Quantum Max Cut on the Petersen graph, with weights

On 10 qubits, hᵢⱼ = (1 − SWAPᵢⱼ)/2 projects on a singlet. Bound the top eigenvalue λ of Σ w hᵢⱼ over the 15 edges:
w = 2 on 1–5, 1–6, 2–3, 2–7, 3–4, 5–10, 6–8, 7–9
w = 1 on 1–2, 3–8, 4–5, 4–9, 6–9, 7–10, 8–10

Bounds are rounded outwards (lower ones down, upper ones up). Percentages come from the printed bounds, and the share of λ that the matching achieves is rounded down.

Any state's score bounds λ from below. A maximum cut, {1,2,4,8,9,10} | {3,5,6,7}, misses 1–2, 4–9, 8–10, and scores 20/2 as a product state. Singlets on the matching 1–2, 3–4, 5–10, 6–8, 7–9 leave 1/4 on the other edges, and score 9 + 14/4 = 12.5.

From above, a star of d edges has Σh ≤ (d+1)/2, so the positive parts of 2⟨h⟩ − 1 form a fractional matching. Its dual, yᵢ + yⱼ ≥ w with y = 3/2 on {3,5,6,7} and 1/2 on {1,2,4,8,9,10}, gives λ ≤ (23 + 9)/2 = 16.

Squares of Hermitian operators are nonnegative, and expand by h² = h and {hᵢⱼ, hᵢₖ} = (hᵢⱼ + hᵢₖ − hⱼₖ)/2. Images are under the 4 symmetries generated by (1 2)(3 5 7 6)(4 10 9 8).
  (2 − (h₁,₂ + h₁,₅ + h₁,₆))² = 4 − 2(h₁,₂ + h₁,₅ + h₁,₆) − 0.5(h₂,₅ + h₂,₆ + h₅,₆), weight 56, 2 images
  (7 − 4(h₃,₄ + h₄,₉) − 2h₄,₅)² = 49 − 28(h₃,₄ + h₄,₉) − 16h₄,₅ − 4(h₃,₅ + h₅,₉) − 8h₃,₉, weight 4, 4 images
  (8 − 5(h₁,₅ + h₅,₁₀) − 2h₄,₅)² = 64 − 37.5(h₁,₅ + h₅,₁₀) − 18h₄,₅ − 5(h₁,₄ + h₄,₁₀) − 12.5h₁,₁₀, weight 9, 4 images
The weighted sum is ≥ 0, with constant 2×56×4 + 4×4×49 + 4×9×64 = 3536. Dropping non-edges, each coefficient of −h should reach 225w:
  1–2: 2×56×2 = 224, short by 1
  1–5, 1–6, 2–3, 2–7: 56×2 + 9×37.5 = 449.5, short by 0.5 each
  3–4, 5–10, 6–8, 7–9: 4×28 + 9×37.5 = 449.5, short by 0.5 each
  3–8, 4–5, 6–9, 7–10: 4×16 + 9×18 = 226
  4–9, 8–10: 2×4×28 = 224, short by 1 each
Since h ≤ 1, λ ≤ (3536 + 7)/225 < 15.7467.

Diagonalization certifies 13.55059 ≤ λ ≤ 13.55060. Measured from the lower end, the stars are 18% off and these squares 16%. At level k of a hierarchy, a semidefinite program finds the best sum of squares of degree-k polynomials in Paulis or swaps:
  Pauli level 1 (13 moments): λ ≤ 18.5001, 37% off
  swap level 1 (177 moments): λ ≤ 14.2016, 4.8% off
  Pauli level 2 (177 moments, 0.1 s): λ ≤ 13.7766, 1.7% off
  swap level 1 plus products of two edges (630 moments, 0.8 s): λ ≤ 13.55143, 0.0062% off

Uncertified ⟨h⟩ at swap level 1 (in brackets, the top eigenstate), for one edge of each symmetry class: 0.53 (0.14) on 1–2, 0.62 (0.63) on 1–5, 0.72 (0.79) on 3–4, 0.49 (0.43) on 3–8, 0.48 (0.13) on 4–9. The relaxation puts 4.058 on the 10 pairs within {1,5,6,8,10}, where a total spin ≥ 1/2 allows (5 − 1)(5 + 3)/8 = 4. That constraint with its symmetry images gives 14.1709, closing 5% of the gap. Summed before rounding, the relaxation puts 3.170 on 1–5, 1–6, 5–10, 6–8, 8–10 (unweighted), whose top eigenvalue is ≈ 3.118. That constraint with its symmetry images gives 14.1805, closing 3% of the gap.

Total spin 5 scores 0. For each lower total spin S, the top eigenvalue, and its bound from swap level 1 with ⟨hS²⟩ = S(S+1)⟨h⟩ imposed:
  S = 4, irrep [9,1], dimension 10 − 1 = 9: x/2 ≈ 4.225, where x² − 12x + 30 = 0; bound 4.560
  S = 3, irrep [8,2], dimension 45 − 10 = 35: 8.222; bound 8.751
  S = 2, irrep [7,3], dimension 120 − 45 = 75: 11.477; bound 11.928
  S = 1, irrep [6,4], dimension 210 − 120 = 90: 13.551; bound 13.881
  S = 0, irrep [5,5], dimension 252 − 210 = 42: 13.473; bound 14.029
Only S = 0 and 1 have bounds reaching λ.

By the printed squares alone, the matching achieves 12.5/15.7467 ≥ 79.3% of λ.